Casimir bounds for Mn₉ as a 9-site fragment of the face-centred cubic lattice

All 9 sites are Mn²⁺ (s = 5/2). H = Σ J Sᵢ·Sⱼ over 12 bonds (model values, cm⁻¹):
J = 2 on 1–4, 1–5, 2–3, 2–5, 2–6, 4–5, 4–8, 5–6, 5–8, 5–9, 6–9, 7–8
Bound E₀, the lowest of its 1.0×10⁷ energies, by splitting H into solvable pieces.

Bounds are rounded outwards (lower ones down, upper ones up). Gaps, the slack and its shares come from the printed numbers.

If H is a sum of pieces, E₀ is at least the sum of their lowest eigenvalues. S(A) sums the spins on the sites A, so S(A)² = Σ s(s+1) + 2Σ Sᵢ·Sⱼ. Two such spins of sizes a and b, coupled to c (written a ⊗ b → c), have S(A)·S(B) = [c(c+1) − a(a+1) − b(b+1)]/2. Images are under (1 9)(2 8)(3 7)(4 6).

Minimizing each bond, E₀ ≥ −12×2×(5/2)×(5/2 + 1) = −210. That would need S₅·S(1,2,4,6,8,9) = −6×8.75 = −52.5, below its minimum −40.

A star is a site with some of its neighbours. A linear program shares the couplings among stars:
  S₅·S(1,4,6,9) ≥ −(5/2)×(10 + 1) = −27.5
  2 S₂·S(3,5,6) ≥ −2×(5/2)×(15/2 + 1) = −42.5; likewise S₈·S(4,5,7)
  S₁·S(4,5) ≥ −(5/2)×(5 + 1) = −15; likewise S₉·S(5,6)
  S₄·S(1,5) ≥ −(5/2)×(5 + 1) = −15; likewise S₆·S(5,9)
Pairs in several pieces get their full J: 2×1 = 2 on 1–4, 1–5, 4–5 (and pairs equivalent by symmetry). So E₀ ≥ −27.5 − 2×42.5 − 2×15 − 2×15 = −172.5. No weights do better: ⟨Sᵢ·Sⱼ⟩ = −8.125 on 1–4, 6–9; −6.875 on 1–5, 4–5, 5–6, 5–9; −8.75 on 2–3, 7–8; −6.25 on 2–5, 2–6, 4–8, 5–8 obeys all such inequalities at this energy. But it makes S(1,4,5)² = 26.25 + 2×(−8.125 − 2×6.875) = −17.5, below its minimum 0.75.

Adding triangles:
  2 S₂·S(3,5,6) ≥ −2×(5/2)×(15/2 + 1) = −42.5; likewise S₈·S(4,5,7)
  S(1,4,5)² ≥ (1/2)×(3/2) = 0.75; likewise S(5,6,9)²
Subtract the squares' s(s+1) terms, 6×8.75 = 52.5. So E₀ ≥ −2×42.5 + 2×0.75 − 52.5 = −136. Bicliques such as S(1,8)·S(4,5) gain nothing.

S(A)², S(B)² and S(A)·S(B) commute, so mixed pieces are solvable too, bonded or not:
  2 S₂·S(3,5,6) + (1/3) S(3,5,6)² is least at 5/2 ⊗ 15/2 → 5: 2×(−85/4) + (1/3)×(255/4) = −85/4 [2 images]
  2 S₁·S(4,5) + (1/2) S(4,5)² is least at 5/2 ⊗ 5 → 5/2: 2×(−15) + (1/2)×30 = −15 [2 images]
  −(2/3) S₃·S(5,6) + (1/6) S(5,6)² is least at 5/2 ⊗ 5 → 15/2: −(2/3)×(25/2) + (1/6)×30 = −10/3 [2 images]
Pairs in several pieces get their full J: 2/3 − 2/3 = 0 on 3–5, 3–6; 1 + 2/3 + 1/3 = 2 on 4–5 (and pairs equivalent by symmetry). Subtract the squares' s(s+1) terms, (14/3)×(35/4) = 245/6. So E₀ ≥ −2×85/4 − 2×15 − 2×10/3 − 245/6 = −120.

Any state's mean energy bounds E₀ from above. A collinear state with 3…7 down frustrates 4–5, 5–6 and gives −10×12.5 + 2×12.5 = −100. In a coupled state Sᵢ acts as gᵢS(A) (projection theorem), with g = 1 at first. Joining A to B adds the energy K times the product S(A)·S(B), where K = Σ J gᵢgⱼ over the bonds between them:
  Align S(1,8) to 5: g = 1/2.
  Align S(2,9) to 5: g = 1/2.
  Align S(3,6) to 5: g = 1/2.
  Align S(5,7) to 5: g = 1/2.
  S(1,8) with S₄, 5 ⊗ 5/2 → 5/2: product (8.75 − 30 − 8.75)/2 = −15, K = 2×2×(1/2) = 2, energy −30; g scales by (30 − 15)/8.75 = 12/7 and −5/7.
  S(1,4,8) with S(5,7), 5/2 ⊗ 5 → 5/2: product (8.75 − 8.75 − 30)/2 = −15, K = 3×2×(1/2)×(6/7) + 2×(−5/7)×(1/2) = 13/7, energy −195/7; g scales by (8.75 − 15)/8.75 = −5/7 and 12/7.
  S(1,4,5,7,8) with S(3,6), 5/2 ⊗ 5 → 15/2: product (63.75 − 8.75 − 30)/2 = 12.5, K = 2×(1/2)×(6/7) = 6/7, energy 75/7; g scales by (8.75 + 12.5)/63.75 = 1/3 and 2/3.
  S(1,3…8) with S(2,9), 15/2 ⊗ 5 → 5/2: product (8.75 − 63.75 − 30)/2 = −42.5, K = 3×2×(1/3)×(1/2) + 2×2×(2/7)×(1/2) = 11/7, energy −935/14.
So E₀ ≤ −30 − 195/7 + 75/7 − 935/14 = −1595/14, with S = 5/2.

method | certified E₀ | relative gap to −117.02
12 bonds | ≥ −210.00 | 79%
+ 75 stars | ≥ −172.50 | 47%
+ 4 triangles | ≥ −136.00 | 16%
+ 2 bicliques | ≥ −136.00 | 16%
6 pieces as above | ≥ −120.00 | 2.5%
SDP, ⟨O†O⟩ ≥ 0 for O linear in the spins (20 moments, <0.1 s) | ≥ −140.01 | 20%
SDP, O quadratic (366 moments, 0.1 s) | ≥ −117.48 | 0.39%
collinear | ≤ −100.00 | 15%
coupled | ≤ −113.92 | 2.6%
matrix-product state (80 multiplets kept, S = 5/2, 1 s) | ≤ −117.02 | 0

Uncertified ⟨Sᵢ·Sⱼ⟩, averaged over images, in the matrix-product state (coupled state in brackets): −7.51 (−7.29) on 1–4, −6.61 (−6.25) on 1–5, −7.34 (−6.76) on 2–3, −6.32 (−6.25) on 2–5, −6.89 (−7.29) on 2–6, 5.41 (5.36) on 4–5. The last split's slack, −117.02 + 120 = 2.98, divides among its pieces by how far their means in that state (from unrounded correlations) exceed their minima:
piece | mean | minimum | share with images
2 S₁·S(4,5) + 0.5 S(4,5)² | −14.075 | −15 | 62%
−(2/3) S₃·S(5,6) + (1/6) S(5,6)² | −3.035 | −10/3 | 20%
2 S₂·S(3,5,6) + (1/3) S(3,5,6)² | −20.986 | −21.25 | 18%